Choosing moments to bound the energy of an acyclic C₁₂H₁₄ non-Kekulé diradical in the Hubbard model

The molecule is C₁₂H₁₄, with the SMILES [CH2]C(=C)C([CH2])=CC=CC(=C)C=C. Its 12 carbons, numbered in that order, have one π orbital each, and the 11 bonds are 1–2–3, 4–5, 6–7–8–9–10, 11–12, 2–4, 4–6 and 9–11. The Hamiltonian is H = −t Σ hᵢⱼ + U Σ nᵢ↑nᵢ↓, where hᵢⱼ = Σσ (c†ᵢσ cⱼσ + h.c.) hops along a bond. Here t = 1 and U = 4, so energies are in units of t.

E₀ is the lowest energy of this finite lattice model with 12 π electrons. Which of nine families of constraints raise a lower bound on it most?

Bounds are rounded outwards (lower ones down, upper ones up), and in the table of candidates, shares between 1.5% and 2% are rounded down. Unless stated otherwise, gaps and percentages come from the printed numbers.

The Hückel levels are ±2.109, ±1.913, ±1.325, ±0.880, ±0.601 and 0 (twice), so 12 free electrons leave an open shell, with two in the two orbitals at 0, at a total of −13.66. With the interaction, the best determinant found, which breaks spin symmetry with |n↑ − n↓| up to 0.89, gives E₀ ≤ −5.098, and a Lanczos vector of spin 0 over 853,776 determinants gives E₀ ≤ −6.237. Their difference, 1.139, serves as the correlation energy.

A ground state makes the matrix ⟨A†B⟩ positive semidefinite for A, B in any list of operators, and has ⟨A†(Σnᵢ − 12)⟩ = 0, so the least ⟨H⟩ under these conditions is a lower bound. The first list has 1, cᵢσ, nᵢ, nᵢ↑nᵢ↓, cᵢ↑cᵢ↓, the spins Sᵢ and their adjoints. Averaging over spin rotations, particle–hole conjugation and the symmetry (1↔3) leaves 265 unknown moments, and the bound is −13.657, which up to rounding is no better than dropping the interaction. No state has the optimal moments found. They make atom 2 empty, single and double with probabilities p₀ = 0.000, p₁ = 1.000 and p₂ = 0.000, for which Cauchy–Schwarz limits √(⟨h₁₂⟩² + ⟨h₂₃⟩² + ⟨h₂₄⟩²) to √(8p₁)(√p₀ + √p₂) = 0.00, yet they have √(1.325² + 1.325² + 0.691²) = 2.00.

At atom 2 the equations of motion are
  [c₂↑, H] = −c₁↑ − c₃↑ − c₄↑ + 4n₂↓c₂↑,
  [n₂↓c₂↑, H] = 4n₂↓c₂↑ − (n₂↓c₁↑ − S⁻₂c₁↓ + c†₁↓c₂↑c₂↓) − (n₂↓c₃↑ − S⁻₂c₃↓ + c†₃↓c₂↑c₂↓) − (n₂↓c₄↑ − S⁻₂c₄↓ + c†₄↓c₂↑c₂↓).
They suggest some of these nine candidates, each taken together with adjoints, spin-rotated images and i ↔ j:
- Hubbard operators: nᵢ↓cᵢ↑ on the 12 atoms
- bond hops: c†ᵢσ cⱼσ′ on the 11 bonds
- spin-dressed electrons: Sᶻᵢcⱼ↑ + S⁻ᵢcⱼ↓ on the 11 bonds
- charge-dressed electrons: nᵢcⱼ↑ on the 11 bonds
- pair-dressed holes: c†ⱼ↓cᵢ↑cᵢ↓ on the 11 bonds
- electron triples: cᵢ↑cᵢ↓cⱼ↑ on the 11 bonds
- exchange operators: Sᵢ·Sⱼ on the 11 bonds
- distant spin dressings: Sᶻᵢcₖ↑ + S⁻ᵢcₖ↓ on the 13 pairs i, k two bonds apart
- three-site density matrices: ρ ⪰ 0 on the 13 connected triples

Each round tries every candidate left. The table gives the share of the remaining gap that it closes, and the best is kept. A row ends when its family is kept. We stop after six rounds. Figures for sets whose bounds aren't printed use unrounded values.

candidate | round 1 | round 2 | round 3 | round 4 | round 5 | round 6
Hubbard operators | 86% | 8% | 16% | 23%
bond hops | 86%
spin-dressed electrons | 0% | 26% | 52%
charge-dressed electrons | 66% | 1% | 0% | 2% | 8% | 11%
pair-dressed holes | 56% | 0.4% | 0% | 4% | 13% | 16%
electron triples | 0% | 19% | 8% | 1.9% | 0.4% | <0.1%
exchange operators | 0% | 0% | 13% | 0.1% | 0% | 0%
distant spin dressings | 0% | 1.9% | 0.2% | 9% | 21%
three-site density matrices | 80% | 42%

round | added | moments | largest block | seconds for the kept set | E₀ ≥ | gap/correlation energy
1 | bond hops | 528 | 22 | 0.3 | −7.267 | 90%
2 | three-site density matrices | 898 | 22 | 1.2 | −6.830 | 52%
3 | spin-dressed electrons | 1034 | 31 | 1.6 | −6.521 | 25%
4 | Hubbard operators | 1150 | 42 | 1.7 | −6.456 | 19%
5 | distant spin dressings | 1636 | 65 | 3.5 | −6.409 | 15%
6 | pair-dressed holes | 2123 | 85 | 5.9 | −6.381 | 13%

The spin-dressed electrons work together with the bond hops: they raise the bound by under 0.001 in round 1, but by 0.265 in round 2. Once the bond hops are in, the gain from Hubbard operators falls from 6.353 to 0.085. Leaving one family out of the final set multiplies its gap by 1.03 (bond hops), 1.22 (three-site density matrices), 2.4 (spin-dressed electrons), 1.69 (Hubbard operators), 1.32 (distant spin dressings) and 1.19 (pair-dressed holes).

Here are some uncertified moments of the optima found, beside the symmetry-averaged trial state's. Some spin correlations are left out.

moment | round 1 | round 2 | round 6 | trial state
⟨n₁↑n₁↓⟩ | 0.062 | 0.061 | 0.057 | 0.057
⟨n₂↑n₂↓⟩ | 0.099 | 0.123 | 0.119 | 0.119
⟨n₄↑n₄↓⟩ | 0.099 | 0.119 | 0.118 | 0.119
⟨n₅↑n₅↓⟩ | 0.065 | 0.063 | 0.062 | 0.064
⟨n₆↑n₆↓⟩ | 0.086 | 0.095 | 0.095 | 0.093
⟨n₇↑n₇↓⟩ | 0.090 | 0.103 | 0.101 | 0.103
⟨n₈↑n₈↓⟩ | 0.087 | 0.095 | 0.095 | 0.094
⟨h₁₂⟩ | 1.038 | 1.022 | 0.992 | 0.995
⟨h₂₄⟩ | 0.845 | 0.788 | 0.663 | 0.644
⟨h₄₅⟩ | 1.080 | 1.050 | 1.080 | 1.109
⟨h₄₆⟩ | 0.959 | 1.019 | 0.880 | 0.828
⟨h₆₇⟩ | 1.041 | 1.063 | 1.017 | 0.976
⟨h₇₈⟩ | 1.063 | 1.064 | 1.034 | 1.039
⟨h₈₉⟩ | 0.936 | 1.025 | 0.871 | 0.777
⟨S₁·S₂⟩ | – | −0.367 | −0.348 | −0.350
⟨S₂·S₄⟩ | – | −0.217 | −0.137 | −0.135
⟨S₄·S₅⟩ | – | −0.378 | −0.399 | −0.414
⟨S₄·S₆⟩ | – | −0.343 | −0.259 | −0.235
⟨S₆·S₇⟩ | – | −0.369 | −0.348 | −0.322
⟨S₇·S₈⟩ | – | −0.371 | −0.355 | −0.360

With the multipliers checked in interval arithmetic, the families kept give −6.381 ≤ E₀ ≤ −6.237. For other values of U, here is the bracket with the first list and Hubbard operators, and the share of it that one more family closes.

U | 1 | 2 | 8 | 16
E₀ ≤ | −11.104 | −9.055 | −3.585 | −1.870
E₀ ≥ | −11.436 | −9.711 | −4.694 | −2.621
bond hops | 2% | 6% | 9% | 5%
spin-dressed electrons | 60% | 60% | 59% | 61%
charge-dressed electrons | 14% | 15% | 20% | 17%
pair-dressed holes | 10% | 9% | 5% | 2%
electron triples | 0% | 0% | 0% | 0%
exchange operators | 0% | 0% | 0% | 0%
distant spin dressings | 54% | 47% | 23% | 11%
three-site density matrices | 28% | 27% | 41% | 47%